The form factor and mean inverse radius of a donor with a central-cell attraction, for l = 1

One particle moves in the 3D continuum with H = −½∇² + V, where V = −1/r − exp(−r/5)/(4r). Its lowest state with angular momentum l = 1 is ψ, with energy E₀. Enclose the form factor F = ⟨sin(qr)/(qr)⟩ at q = 1/3 and the mean inverse radius ⟨1/r⟩, using trial functions that are r exp(−κr) times a polynomial of n terms. Bounds are rounded outwards. Widths are taken from the printed bounds; other table entries, intermediate steps and diagnostics use unrounded values.

The bound τ is rounded up, except where it multiplies another number. The table's energies E are rounded up too.

The exponential is at most 1, so V ≥ −5/(4r), and the second l = 1 level is at least that Coulomb problem's, β = −25/288.

Take the radial trial function φ = g = r exp(−3r/5). Averages over the density g²r² are [rᵏ exp(−μr)] = (324/3125)(k + 4)!/(6/5 + μ)^(k + 5). Hφ = hg, with h = 1/(5r) − 9/50 − exp(−r/5)/(4r). So E = [h] = 3/50 − 9/50 − 486/12005 = −9633/60025 ≈ −0.16048, and [h²] = 3/625 − 27/1250 + 81/2500 − 324/42875 + 4374/300125 + 81/25600 ≈ 0.0257811, which before rounding leaves the variance σ² ≈ 2.6303×10⁻⁵. By Temple and Eckart, φ's angle to ψ has tan θ ≤ τ = σ/(β − E) = 0.0051287/0.073678 ≈ 0.06961.

Expanding ⟨ψ|A|φ⟩ about either state shows that their means differ by at most τ(Δ + Δ_ψ), where Δ and Δ_ψ are the standard deviations of A in φ and ψ. For A = sin(r/3)/(r/3), φ has ⟨A⟩ ≈ 0.6855 and ⟨A²⟩ ≈ 0.52215, so Δ = 0.2286. The gap limits ψ's spread: Aψ's excited part has the energy ½⟨A′²⟩, so Δ_ψ² ≤ ⟨A′²⟩/(2(β − E)) ≤ 0.4342², as |A′| ≤ 1/6. So ⟨A⟩ ≤ 0.6855 + 0.06961×(0.2286 + 0.4342) ≈ 0.7317, and likewise ⟨A⟩ ≥ 0.639.

For A = 1/r, φ has ⟨A⟩ = 3/10 = 0.3 and ⟨A²⟩ = 3/25, so Δ = 0.1732. For l = 1, the kinetic energy T obeys T/2 − 5/(4r) ≥ −25/64, so T ≤ 2(H + 25/64), and Hardy's 1/r² ≤ 8T/9 gives Δ_ψ² ≤ 0.4091 − ⟨A⟩² ≤ 0.5775², with the lower bound found next. So ⟨A⟩ ≤ 0.3000 + 0.06961×(0.1732 + 0.5775) ≈ 0.3523. From below, A ≥ 0 is enough (Weinhold): ⟨A⟩ ≥ ⟨ψ|A|φ⟩²/0.3000 ≥ (0.3000 − 0.06961×0.1732)²/(0.3000(1 + τ²)) ≈ 0.2750.

Each row takes the round κ with the least τ, in a range set by a numerical estimate of ⟨r⟩, with round coefficients up to n = 2 and Ritz vectors beyond, all evaluated in exact rationals. The times leave out the search:
n | κ | ms | E | σ | τ | F in φ | in ψ | ⟨1/r⟩ in φ | in ψ
1 | 3/5 | 0.5 | −0.160483 | 0.00513 | 0.0697 | 0.6855 | [0.639, 0.732] | 0.3000 | [0.275, 0.353]
2 | 3/5 | 0.7 | −0.160382 | 0.00417 | 0.0567 | 0.7036 | [0.666, 0.741] | 0.3109 | [0.289, 0.354]
3 | 5/8 | 2 | −0.160521 | 0.000359 | 0.00488 | 0.6881 | [0.6848, 0.6914] | 0.3031 | [0.3013, 0.3068]
4 | 5/8 | 3 | −0.160521 | 0.000136 | 0.00186 | 0.6881 | [0.6868, 0.6894] | 0.3031 | [0.3024, 0.3045]
6 | 2/3 | 5 | −0.160521 | 4.43×10⁻⁶ | 6.02×10⁻⁵ | 0.688105 | [0.688065, 0.688146] | 0.303117 | [0.303095, 0.303162]
8 | 2/3 | 8 | −0.160521 | 2.09×10⁻⁷ | 2.84×10⁻⁶ | 0.6881052 | [0.6881033, 0.6881071] | 0.3031167 | [0.3031156, 0.3031188]

The last intervals are 0.00055% and 0.0011% of their middles wide. Finite differences (uncertified) give F = 0.6881 and ⟨1/r⟩ = 0.3031, and the rest of the spectrum from −0.0644, so β keeps 77% of the gap. The worked φ's true tan θ is 0.010, against 0.070. For F, the true Δ_ψ is 0.230, against the last row's bound of 0.435.